Electrons at fillings 1/4, 2/5 and 5/7 of graphene's N = 1 Landau level, between two metal gates

Spin-polarized electrons on the infinite plane are confined to graphene's N = 1 Landau level, with ν particles per flux quantum. Lengths are in magnetic lengths ℓ, and energies in e²/ℓ. Metal planes lie at distance 8 on both sides. The pair potential is v(r) = Σⱼ (−1)ʲ/√(r² + 256j²), summed over all integers j, with transform v̂(k) = 2π tanh(8k)/k. The level's form factor is F = 1 − (1/4)x, with x = k². We bound ε, the least interaction energy per particle less the uniform mean field, in this projected model.

Bounds are rounded outwards: lower ones and their terms down, and upper ones (the trial states' energies) up. Gaps and percentages come from the printed numbers.

The guiding centres Rⱼ have a structure factor s = ⟨|Σⱼ exp(ik·Rⱼ)|²⟩/N ≥ 0, averaged over angles and without the mean density's peak. Write x = k² and [f] = ∫s f exp(−x/2) dx. A particle has on average aₘ = 2ν − 2(−1)ᵐ + [Lₘ] ≥ 0 partners of relative angular momentum m, with Laguerre's Lₘ(x). The statistics make aₘ = 0 for even m. Pairs of holes can't be negative in number either, so aₘ ≥ 8 − 4/ν for odd m. With U = (1 − (1/4)x)² v̂/(4π), ε = ε₀ + [U]/2, where ε₀ = −½∫U exp(−x/2) dx = −0.387936, rounded down. Since s ≥ 0, any W ≤ U has [W] ≤ [U]. A certificate is a W whose moment the constraints bound from below. Interval arithmetic proves each inequality for all x > 0.

Those are the pair constraints. For three-fermion operators O, ⟨O†O + OO†⟩ ≥ 0 gives matrix conditions on the same unknowns. T2 is for a pair with odd m and a hole with angular momentum j about it, up to some m + j. Its diagonal is aₘ/4 + [ψ] ≥ 1, where ψ = 2(i!/(i + l)!) xˡ Lᵢ⁽ˡ⁾(x)² exp(−x/2), i = min(m, j) and l = |m − j|. T1 is for three particles, up to some total angular momentum, and starts with 3a₁ + a₃ ≥ 16 − 16/(3ν).

ν = 1/4. Use T2 for m = 1 and j = 2, with ψ = x(2 − x)² exp(−x/2).
W = 0.245L₀ + 0.115475L₁ + 0.0399L₂ + 0.0039L₃ + 0.0207ψ = 0.404275 − 0.206975x + 0.0516x²/2 − 0.0039x³/6 + 0.0207ψ ≤ U

x | 0.5 | 1 | 2 | 4 | 7.2 | 11.4 | 15
U | 0.5414 | 0.2812 | 0.0884 | 0 | 0.1193 | 0.5068 | 0.9763
W | 0.3253 | 0.2350 | 0.0883 | −0.0076 | 0.1190 | 0.5045 | 0.9399

So [W] = 0.35175 − 0.80855ν + 0.1103a₁ + 0.0039a₃ + 0.0207(a₁/4 + [ψ] − 1), and ε ≥ −0.38794 + 0.07480 = −0.31314.

ν = 2/5.
W = 0.2221L₀ + 0.0956L₁ + 0.0422L₂ + 0.0079L₃ − 0.0001L₄ = 0.3677 − 0.2033x + 0.0653x²/2 − 0.0075x³/6 − 0.0001x⁴/24 ≤ U

x | 0.5 | 1 | 2 | 2.8 | 4 | 7.2 | 10 | 15
U | 0.5414 | 0.2812 | 0.0884 | 0.0269 | 0 | 0.1193 | 0.3558 | 0.9763
W | 0.2741 | 0.1958 | 0.0816 | 0.0267 | −0.0042 | 0.1188 | 0.3080 | 0.2348

So [W] ≥ 0.0483 + 0.0719a₁ + 0.0079(3a₁ + a₃ − 8/3), and ε ≥ −0.3880 + 0.0241 = −0.3639.

ν = 5/7.
W = 0.2721L₀ + 0.124L₁ + 0.0568L₂ + 0.0136L₃ + 0.003L₄ + 0.0004L₅ = 0.4699 − 0.2924x + 0.1196x²/2 − 0.0296x³/6 + 0.005x⁴/24 − 0.0004x⁵/120 ≤ U

x | 0.5 | 1 | 2.2 | 4 | 7.8 | 10 | 15 | 20.1
U | 0.5414 | 0.2812 | 0.0683 | 0 | 0.1616 | 0.3558 | 0.9763 | 1.807
W | 0.3380 | 0.2326 | 0.0682 | −0.0087 | 0.1612 | 0.3426 | 0.9045 | 1.760

So [W] ≥ 0.04771 + 0.124(a₁ − 12/5) + 0.0136(a₃ − 12/5) + 0.0004(a₅ − 12/5), and ε ≥ −0.38794 + 0.02385 = −0.36409.

Upper bounds come from Hartree–Fock states. Uniform occupation gives νε₀, and each density wave adds its direct energy less its exchange. Laughlin's 1/p state has aₘ = 0 for m < p, so its energy is at most the largest that the constraints then allow.

State | ν = 1/4 | ν = 2/5 | ν = 5/7
uniform occupation | −0.0969 | −0.155 | −0.2770
stripes | −0.2443 (period 4.6) | −0.289 (period 4.2) | −0.3358 (period 4.5)
triangular Wigner crystal | −0.2836 | −0.311 | −0.3503 (of holes)
triangular crystal of 2-particle bubbles | −0.2086 | −0.285 | −0.3258 (of holes)
triangular crystal of 3-particle bubbles | −0.1369 | −0.250 | −0.3008 (of holes)
Laughlin fluid | 0.2326 (1/3 with quasiholes) | – | –
domains of Laughlin's 1/3 and 2/3 | – | 0.030 | –

Optimized lower bounds follow, first from the pair constraints up to a given m, and last with one group of them left out.

Constraints | ν = 1/4 | ν = 2/5 | ν = 5/7 | Time
s ≥ 0 alone | −0.3880 | −0.388 | −0.3880 | –
m ≤ 1 | −0.3625 | −0.384 | −0.3803 | 0.03 s
m ≤ 3 | −0.3143 | −0.370 | −0.3647 | 0.05 s
m ≤ 5 | −0.3104 | −0.367 | −0.3641 | 0.05 s
m ≤ 7 | −0.3104 | −0.367 | −0.3639 | 0.05 s
m ≤ 11 | −0.3100 | −0.366 | −0.3637 | 0.07 s
m ≤ 15 | −0.3096 | −0.366 | −0.3636 | 0.1 s
m ≤ 19 | −0.3096 | −0.366 | −0.3636 | 0.1 s
pairs and T1 to 15 | −0.3096 | −0.362 | −0.3636 | 0.2 s
pairs and T2 to 4 | −0.3096 | −0.366 | −0.3636 | 0.1 s
pairs and T2 to 10 | −0.3081 | −0.354 | −0.3612 | 0.4 s
pairs and T1 to 15 and T2 to 16 | −0.3047 | −0.352 | −0.3602 | 1.3 s
m ≤ 19 without the statistics' zeros | −0.3100 | −0.370 | −0.3639 | –
m ≤ 19 without aₘ ≥ 0 | −0.3813 | −0.383 | −0.3636 | –
m ≤ 19 without hole pairs | – | – | −0.3854 | –

With gaps relative to the best trial state's gain over uniform occupation:
At ν = 1/4, −0.3047 ≤ ε ≤ −0.2836 (11%); T1 and T2 close 19% of the gap that pairs leave.
At ν = 2/5, −0.352 ≤ ε ≤ −0.311 (26%); T1 and T2 close 25% of the gap that pairs leave.
At ν = 5/7, −0.3602 ≤ ε ≤ −0.3503 (14%); T1 and T2 close 26% of the gap that pairs leave.

The first amplitudes at the relaxations' optima are uncertified, and 0 means under 0.0005.

m | 1 | 3 | 5 | 7
pseudopotential Vₘ | 0.407 | 0.210 | 0.143 | 0.109
ν = 1/4: aₘ with pair constraints | 0 | 0 | 0.60 | 5.27
with T1 and T2 | 0 | 0 | 2.33 | 0.98
in the best trial state | 0.06 | 0.54 | 1.42 | 1.78
ν = 2/5: aₘ with pair constraints | 0 | 2.04 | 4.32 | 0.12
with T1 and T2 | 0.06 | 2.93 | 1.83 | 0.80
in the best trial state | 0.58 | 2.01 | 2.11 | 1.28
ν = 5/7: aₘ with pair constraints | 2.40 | 2.40 | 3.49 | 3.83
with T1 and T2 | 2.40 | 2.62 | 3.42 | 2.88
in the best trial state | 2.45 | 2.76 | 3.12 | 3.10